Exactly solvable pieces for the SU(3) Heisenberg model on the Kekulé honeycomb lattice, J = (3/4, 1)

SU(3) spins, each with three colours, sit on the infinite Kekulé honeycomb lattice. Its 2D cell has six sites (A1 to A6), and A6(0,−1) is A6 shifted by (0,−1) cells. Each cell's nine bonds form two symmetry classes:
class 1, J₁ = 3/4: A1–A2, A1–A4, A2–A3, A3–A6, A4–A5, A5–A6 (making hexagons)
class 2, J₂ = 1: A1–A6(0,−1), A2–A5(1,−1), A3–A4(1,0) (making dimers)
H = Σ J Pᵢⱼ counts each bond once, and Pᵢⱼ swaps two sites' colours. Bound the ground-state energy per site, e.

Let pₖ be the mean of ⟨P⟩ over class k. The classes have 1 and 1/2 bonds per site, so e = (3/4)p₁ + (1/2)p₂. An operator inequality on a small piece, averaged over its symmetry copies, constrains p₁ and p₂ in any state. Minimizing e under such constraints gives a lower bound. A piece's sites are numbered as listed. The sum C of all swaps within a set equals Σ (column − row) over the boxes of its Young diagram, which has at most three rows, and subsets' diagrams combine by the Littlewood–Richardson rule. Diagrams are given by row lengths, in the order of the C terms.

Single bonds allow −1 ≤ p₁, p₂ ≤ 1, so e ≥ −5/4, with the optimum p = (−1, −1).

Stars.
(a) On the three-arm star {A1, A2, A4, A6(0,−1)}, P₁₂+P₁₃+P₁₄ = C(1…4) − C(2…4) has minimum −2, at [2,1,1] [2,1] (C = −2, 0), and next −1, at [3,1] [3] (C = 2, 3). Its bonds 1–2, 1–3 (class 1) and 1–4 (class 2) give 2p₁ + p₂ ≥ −2, which the last optimum's −3 violates.
By p₂ ≥ −1 and (a), e = (1/8)p₂ + (3/8)(2p₁ + p₂) ≥ −1/8 − 3/4 = −7/8, now at p = (−1/2, −1).

Trial states give upper bounds.
A group of n sites, antisymmetrized in n colours, has P = −1 inside. Between groups of n and m sites with s colours in common, ⟨P⟩ = s/(nm).
Colour {A1, A6(0,−1)} with 1,2, {A2, A5(1,−1)} with 2,3 and {A3, A4(1,0)} with 1,3, and repeat in every cell. Then p₁ = 1/4 and p₂ = −1, so e ≤ −5/16 = −0.3125.
Random colours have e = 5/12, and the trial state gains 35/48 on that.

Each row keeps the pieces above it, except in the last column. Gaps run from the exact fractions above to the −5/16 of the trial state, relative to that gain.
pieces added | inequalities kept for these pieces (the strongest for each left side) | e ≥ | gap | e ≥ from these and single bonds
single bonds | 4 | −1.2500 | 129% | −1.2500
stars | 3 | −0.8750 | 77% | −0.8750
Of the inequalities kept in all rows together, two aren't printed above, as no bound in the table needs them.

So −0.8750 ≤ e ≤ −0.3125. The trial state leaves slack 0 in p₂ ≥ −1 and 3/2 in (a). Multiplied by 1/8 and 3/8, that is 0% and 100% of the gap of 9/16. With e ≤ −5/16, the inequalities above force p₁ ≤ 0.250; p₂ ≤ 0.875.

Varying J₁ alone needs no new inequality. The bound is then a broken line:
J₁ | optimal p | e ≥
0 to 1 | (−1/2, −1) | −1/2 − (1/2)J₁
1 to 2 | (−1, 0) | −J₁